Two-electron density-matrix bounds for cyclic S₃, (12e, 9o)

The model geometry is D3h, with these bond lengths in Å: S1–S2, S1–S3, S2–S3 2.10. H is the Coulomb Hamiltonian of 12 electrons in the 9 natural orbitals of a ¹A₁ CASSCF/cc-pVDZ solution, with 18 inner orbitals (9 a₁, 1 a₂, 2 b₁, 6 b₂) kept full. This finite model is defined by its integrals in double precision, and its lower bounds say nothing about the continuum.

Orbitals (C2v labels; main atomic weights):
1 (b₁): π(S–S); S 3p 99%
2 (a₂): π*(S2–S3); S2/S3 3p 100%
3 (b₁): π*(S1–S2, S1–S3); S1 3p 67%, S2/S3 3p 33%
4 (a₁): σ(S–S); S 3p 94%
5 (a₁): σ(S2–S3); S2/S3 3p 82%, S1 3p 17%
6 (b₂): σ(S1–S2, S1–S3); S2/S3 3p 49%, S1 3p 49%
7 (b₂): σ*(S–S); S 3p 99%
8 (a₁): σ*(S1–S2, S1–S3); S1 3p 44%, S2/S3 3p 41%
9 (b₂): σ*(S2–S3); S2/S3 3p 72%, S1 3p 13%

The determinant Φ with occupations |222222000⟩ lies at −1192.5515 hartree. E is H's lowest singlet eigenvalue, in millihartree (mEh) from there, and −E will be called the correlation energy. How closely does each positivity condition bound E, and what does it forbid?

Energy bounds are rounded outwards (lower ones down, upper ones up). The gaps and percentages that follow come from the printed numbers, and are rounded down where marked ≥.

⟨H⟩ is linear in the one- and two-electron density matrices (the moments), so its minimum under conditions that every state obeys is a lower bound, here certified in interval arithmetic. The minimizing moments are called the optimum. With annihilators a, occupations n = a†a and their total N, ⟨B†B⟩ ≥ 0 for any linear combination B of monomials aa (D), a†a† (Q) or a†a (G). For aaa (T1) or a†aa (T2), the three-electron terms cancel in ⟨B†B + BB†⟩ ≥ 0. The moments are spin-invariant, and obey the sum rules ⟨X(N − 12)⟩ = ⟨XS_z⟩ = 0 for X = 1 or a†a. So the 12 electrons form 21 singlet and 45 triplet pairs, and the 6 holes 6 and 9. The 492 distinct moments fill blocks of these sizes.
operators | A₁ | A₂ | B₁ | B₂
D, Q, spin 0 | 16 | 9 | 9 | 11
D, Q, spin 1 | 7 | 9 | 9 | 11
G, spin 0 | 23 | 18 | 18 | 22
G, spin 1 | 23 | 18 | 18 | 22
T1, spin 1/2 | 62 | 58 | 58 | 62
T1, spin 3/2 | 19 | 25 | 21 | 19
T2, spin 1/2 | 189 | 175 | 176 | 189
T2, spin 3/2 | 81 | 83 | 79 | 81

H couples Φ by V = 100 mEh to a function with occupations |222112101⟩ that lies Δ = 891 above it, so those two alone reach about Δ/2 − √(V² + Δ²/4) = −11. Full CI (666 ¹A₁ functions) gives a state Ψ with the leading weights |222222000⟩ 0.926, |222112101⟩ 0.0080, |222121110⟩ 0.0080, |222211110⟩ 0.0079, |222220200⟩ 0.0073, |222202200⟩ 0.0073 and occupations 1.999, 1.997, 1.997, 1.961, 1.948, 1.948, 0.066, 0.042, 0.042. Ψ proves E ≤ −70.579 and is numerically exact, so a lower bound's gap to that is its own slack. Among cheaper upper bounds, CISD (55 functions) gives −67.5, CISDT (199 functions) gives −67.9 and CISDTQ (458 functions) gives −70.545.

In the ladder, Pauli caps each spin orbital at one electron. An eigenvalue is the least value of a condition's mean square over B with coefficients of norm 1, and the last column has those below −10⁻⁵ of the next two conditions, at each optimum.
conditions | E ≥ | gap | gap over −E | seconds | eigenvalues
D | −4890 | 4819.421 | 6828% | 0.2 | Q −2.2, G −11
D+Pauli | −4662 | 4591.421 | 6505% | 0.3 | Q −1.0, G −8.6
DQ | −543 | 472.421 | 669% | 0.3 | G −1.2, T1 −0.35
DG | −96.4 | 25.821 | 37% | 0.4 | Q −0.11, T1 −0.080
DQG | −77.29 | 6.711 | 9.5% | 0.6 | T1 −0.010, T2 −0.014
DQG+T1 | −74.88 | 4.301 | 6.1% | 1.5 | T2 −0.0052
DQG+T2 | −71.139 | 0.560 | 0.79% | 7.5 | –
DQG+T1+T2 | −71.139 | 0.560 | 0.79% | 8.4 | –

D alone lets orbital 4 [σ(S–S)] hold 3.44 electrons, and Pauli closes 4.7% of the D gap.

The D+Pauli optimum violates Q, for example on orbital 1 [π(S–S)]. For B = a†₁↑a†₁↓, B†B = (1−n₁↑)(1−n₁↓) = 1 − n₁↑ − n₁↓ + n₁↑n₁↓ has the rounded mean 0.000 in Ψ, but −1.000 in that optimum. In all, Q closes 90% of the D+Pauli gap. Imposing this inequality alone gives E ≥ −4637, or 0.6% of the gain from Q.

The DQ optimum violates G, for example on orbitals 3 [π*(S1–S2, S1–S3)] and 9 [σ*(S2–S3)]. For B = a†₃↑a₉↓, B†B = (1−n₃↑)n₉↓ = n₉↓ − n₃↑n₉↓ has the rounded mean 0.000 in Ψ, but −0.192 in that optimum. In all, G closes 99% of the DQ gap. Imposing this inequality alone gives E ≥ −539, or 0.9% of the gain from G. All of G on these 2 orbitals gives E ≥ −539, or 0.9% of that gain.

The DG optimum violates Q, for example on orbitals 2 [π*(S2–S3)] and 3 [π*(S1–S2, S1–S3)]. Take B₁ = a†₂↑a†₂↓ and B₂ = a†₃↑a†₃↓.
rounded mean of | Ψ | DG
B₁†B₁ = (1−n₂↑)(1−n₂↓) = 1 − n₂↑ − n₂↓ + n₂↑n₂↓ | 0.001 | 0.002
B₂†B₂ = (1−n₃↑)(1−n₃↓) = 1 − n₃↑ − n₃↓ + n₃↑n₃↓ | 0.001 | 0.002
B₁†B₂ = a₂↓a₂↑a†₃↑a†₃↓ = a†₃↑a†₃↓a₂↓a₂↑ | 0.001 | −0.038
In the last column the cross term's size exceeds the Cauchy–Schwarz limit √(0.002×0.002) = 0.002. For B = B₁ + B₂, ⟨B†B⟩ = 0.002 + 0.002 − 2×0.038 = −0.072, against 0.004 in Ψ. In all, Q closes 74% of the DG gap. Imposing this 2×2 block alone gives E ≥ −95.7, or 3.7% of the gain from Q. All of Q on these 2 orbitals gives E ≥ −94.2, or 12% of that gain.

The DQG optimum violates T1, for example on orbitals 4 [σ(S–S)], 8 [σ*(S1–S2, S1–S3)] and 9 [σ*(S2–S3)]. For B = a₉↑a₈↑a₄↑ (braces are anticommutators), {B†, B} = n₄↑n₈↑n₉↑ + (1−n₄↑)(1−n₈↑)(1−n₉↑) = 1 − n₄↑ − n₈↑ − n₉↑ + n₄↑n₈↑ + n₄↑n₉↑ + n₈↑n₉↑ has the mean 0.001 in Ψ, but −0.003 in that optimum. In all, T1 closes 36% of the DQG gap. Imposing this inequality alone gives E ≥ −77.25, or 1.7% of the gain from T1. All of T1 on these 3 orbitals gives E ≥ −77.25, or 1.7% of that gain.

The DQG optimum violates T2, for example on orbitals 4 [σ(S–S)], 6 [σ(S1–S2, S1–S3)], 7 [σ*(S–S)], 8 [σ*(S1–S2, S1–S3)] and 9 [σ*(S2–S3)]. Take B₁ = a†₆↓a₉↑a₈↑ and B₂ = a†₇↓a₉↑a₄↑.
rounded mean of | Ψ | DQG
{B₁†, B₁} = (1−n₆↓)n₈↑n₉↑ + n₆↓(1−n₈↑)(1−n₉↑) = n₆↓ − n₆↓n₈↑ − n₆↓n₉↑ + n₈↑n₉↑ | 0.9456 | 0.9487
{B₂†, B₂} = n₄↑(1−n₇↓)n₉↑ + (1−n₄↑)n₇↓(1−n₉↑) | 0.0098 | −0.0006
{B₁†, B₂} = [n₉↑ + (1−n₉↑)]a†₇↓a†₈↑a₆↓a₄↑ = a†₇↓a†₈↑a₆↓a₄↑ | 0.0501 | 0.0451
The last column's −0.0006 for B₂ is already impossible, and the cross term makes it worse. For B = B₁ − 13B₂, ⟨B†B + BB†⟩ = 0.9487 − 169×0.0006 − 26×0.0451 = −0.3253, against 1.2992 in Ψ. In all, T2 closes 92% of the DQG gap. Imposing this 2×2 block alone gives E ≥ −77.27, or 0.3% of the gain from T2. All of T2 on these 5 orbitals gives E ≥ −76.35, or 15% of that gain.

The DQG+T1 optimum violates T2, for example on orbitals 4 [σ(S–S)], 5 [σ(S2–S3)], 6 [σ(S1–S2, S1–S3)], 7 [σ*(S–S)], 8 [σ*(S1–S2, S1–S3)] and 9 [σ*(S2–S3)]. Take B₁ = a†₄↓a₉↑a₅↑, B₂ = a†₄↓a₈↑a₆↑ and B₃ = a†₄↓a₇↑a₄↑.
rounded mean of | Ψ | DQG+T1
{B₁†, B₁} = (1−n₄↓)n₅↑n₉↑ + n₄↓(1−n₅↑)(1−n₉↑) = n₄↓ − n₄↓n₅↑ − n₄↓n₉↑ + n₅↑n₉↑ | 0.0191 | 0.0237
{B₂†, B₂} = (1−n₄↓)n₆↑n₈↑ + n₄↓(1−n₆↑)(1−n₈↑) | 0.0191 | 0.0237
{B₃†, B₃} = n₄↑(1−n₄↓)n₇↑ + (1−n₄↑)n₄↓(1−n₇↑) | 0.0144 | 0.0111
{B₁†, B₂} = [(1−n₄↓) + n₄↓]a†₅↑a†₉↑a₈↑a₆↑ = a†₅↑a†₉↑a₈↑a₆↑ | −0.0041 | −0.0037
{B₁†, B₃} = [(1−n₄↓) + n₄↓]a†₅↑a†₉↑a₇↑a₄↑ = a†₅↑a†₉↑a₇↑a₄↑ | −0.0101 | −0.0113
{B₂†, B₃} = [(1−n₄↓) + n₄↓]a†₆↑a†₈↑a₇↑a₄↑ = a†₆↑a†₈↑a₇↑a₄↑ | −0.0101 | −0.0113
For B = B₁ + B₂ + 2B₃, the last column gives ⟨B†B + BB†⟩ = 0.0237 + 0.0237 + 4×0.0111 − 2×0.0037 − 4×0.0113 − 4×0.0113 = −0.0060, against 0.0068 in Ψ. In all, T2 closes 87% of the DQG+T1 gap. Imposing this 3×3 block alone gives E ≥ −74.83, or 1.3% of the gain from T2. All of T2 on these 6 orbitals gives E ≥ −73.54, or 36% of that gain.

The optima's moments, here and above, are uncertified. In this selection, n with no arrow counts both spins, and S is an orbital's spin.
rounded mean of | Ψ | DQG+T1+T2 | DQG+T1 | DQG | DQ
n₁ | 1.999 | 1.999 | 1.997 | 1.997 | 1.715
n₂, n₃ | 1.997 | 1.996 | 1.991 | 1.993 | 1.305
n₄ | 1.961 | 1.960 | 1.961 | 1.958 | 1.880
n₅, n₆ | 1.948 | 1.947 | 1.943 | 1.940 | 1.855
n₇ | 0.066 | 0.067 | 0.080 | 0.079 | 0.695
n₈, n₉ | 0.042 | 0.044 | 0.048 | 0.050 | 0.695
a†₇↑a†₇↓a₅↓a₅↑ | −0.085 | −0.086 | −0.098 | −0.098 | −0.092
a†₉↑a†₉↓a₄↓a₄↑ | −0.057 | −0.058 | −0.071 | −0.089 | −0.074
a†₉↑a†₉↓a₅↓a₅↑ | −0.038 | −0.038 | −0.030 | −0.029 | −0.038
S₇·S₈ | −0.008 | −0.009 | −0.009 | −0.006 | 0.056
S₅·S₆ | −0.005 | −0.006 | −0.005 | −0.006 | −0.002

So −71.139 ≤ E ≤ −70.579. CISD provably holds at least 67.5/77.29 ≥ 87.3% of the correlation energy by DQG, and 67.5/71.139 ≥ 94.8% by DQG+T1+T2.